Certified correlations of a spin-(½, 3/2) Heisenberg strip with two sites and one square per cell

Each cell n ∈ ℤ has spins aₙ and bₙ of lengths ½ and 3/2 (ħ = 1), and

H = Σₙ [2 (aₙ·bₙ + bₙ·aₙ₊₂) + aₙ·aₙ₊₁].

Bound the mean of O = aₙ·aₙ₊₁, averaged over n, in every ground state, and then other correlations.

Bounds are rounded outwards (lower ones down, upper ones up). Widths come from the printed bounds.

The spectrum of O runs from −0.75 to 0.25. A matrix-product state of bond dimension χ = 48 has energy at most U = −4.1029 per cell. A ground state of H is a trial state for H + tΣₙO, so if that operator's energy is at least L(t), then t⟨O⟩ ≥ L(t) − U.

For t = 2, that operator is the sum of the translates of

K = 2 a₃·b₃ + 2 b₁·a₃ + 1.5 a₂·a₃ + 1.5 a₃·a₄.

The cluster also holds b₂, which this operator leaves free but the sectors count. The lowest sectors of K begin at −(7 + √937)/8 ≈ −4.7013 for total spin 2, −(7 + √937)/8 ≈ −4.7013 for 3, −(7 + √937)/8 ≈ −4.7013 for 4 and −(7 + √937)/8 ≈ −4.7013 for 5. So ⟨O⟩ ≥ (−4.702 + 4.1029)/2 ≥ −0.300.

For t = −1, take

K = 2 a₃·b₃ + 2 b₁·a₃.

The cluster also holds a₂ and b₂, which this operator leaves free but the sectors count. The lowest sectors of K begin at −4 for total spin ½, −4 for 3/2, −4 for 5/2, −4 for 7/2 and −4 for 9/2. So ⟨O⟩ ≤ (−4 + 4.1029)/(−1) ≤ −0.102.

Averaged over translations, any state's density matrix on the consecutive sites a₁, b₁, a₂, b₂, a₃, b₃, a₄, b₄ (written a₁…b₄) has equal marginals on its first and last six spins. Minimizing the energy over all such matrices, at round values of t picked with hindsight from the optimization below, gives:

t | L(t) | ⟨O⟩
−2 | −4.140 | ≤ 0.019
−1 | −4.001 | ≤ −0.101
−0.5 | −4.090 | ≤ −0.025
1 | −4.428 | ≥ −0.326
2 | −4.700 | ≥ −0.299
5 | −5.665 | ≥ −0.313

With t optimized for each side, and shown rounded, the interval closes as follows. Each row rests on separate certificates, which are not printed. Widths are fractions of the operator's spectral range.

best cluster tried of each length, by L(0) | L(0) | best t (lower, upper) | ⟨O⟩ | width | time
b₁…a₃ | −5.156 | 6.57, −20.3 | −0.542 to 0.242 | 78% | 0.1 s
b₁…b₃ | −4.215 | 1.8, −1.0 | −0.376 to −0.102 | 27% | 0.2 s
b₁…a₄ | −4.192 | 2.38, −1.0 | −0.298 to −0.102 | 20% | 0.3 s
a₁…a₄ | −4.192 | 2.38, −1.0 | −0.298 to −0.102 | 20% | 0.4 s
a₁…b₄ | −4.192 | 2.38, −1.0 | −0.298 to −0.102 | 20% | 4 s

Without any U, a₁…b₄ allows −0.501 to 0.25; with U = −3.24999 (χ = 1), −0.427 to 0.25; with U = −3.705 (χ = 2), −0.384 to 0.204; with U = −4.089 (χ = 4), −0.304 to −0.088.

The same method bounds other means. The last two columns, from the density matrix that gives L(0) and from the trial state, are uncertified.

operator | spectral range | proved on a₁…b₄ | width | at L(0) | trial state
aₙ·bₙ | 2 | −1.122 to −0.827 | 15% | −0.994 | −0.976
aₙ·aₙ₊₁ | 1 | −0.298 to −0.102 | 20% | −0.215 | −0.197
bₙ·aₙ₊₁ | 2 | 0.356 to 0.749 | 20% | 0.709 | 0.625
bₙ·bₙ₊₁ | 6 | −2.798 to −1.203 | 27% | −2.715 | −2.223
aₙ·bₙ₊₁ | 2 | 0.356 to 0.749 | 20% | 0.709 | 0.600
aₙ·aₙ₊₂ | 1 | 0.169 to 0.25 | 8.1% | 0.250 | 0.203
bₙ·bₙ₊₂ | 6 | 1.990 to 2.25 | 4.3% | 2.250 | 2.098
aₙ·bₙ₊₂ | 2 | −1.122 to −0.402 | 36% | −0.994 | −0.572
aₙ·aₙ₊₃ | 1 | −0.302 to −0.068 | 23% | −0.215 | −0.161

These averages over n have consequences. The spins aₙ and bₙ are entangled for at least some n, as −0.827 < −0.75, the limit for separable states.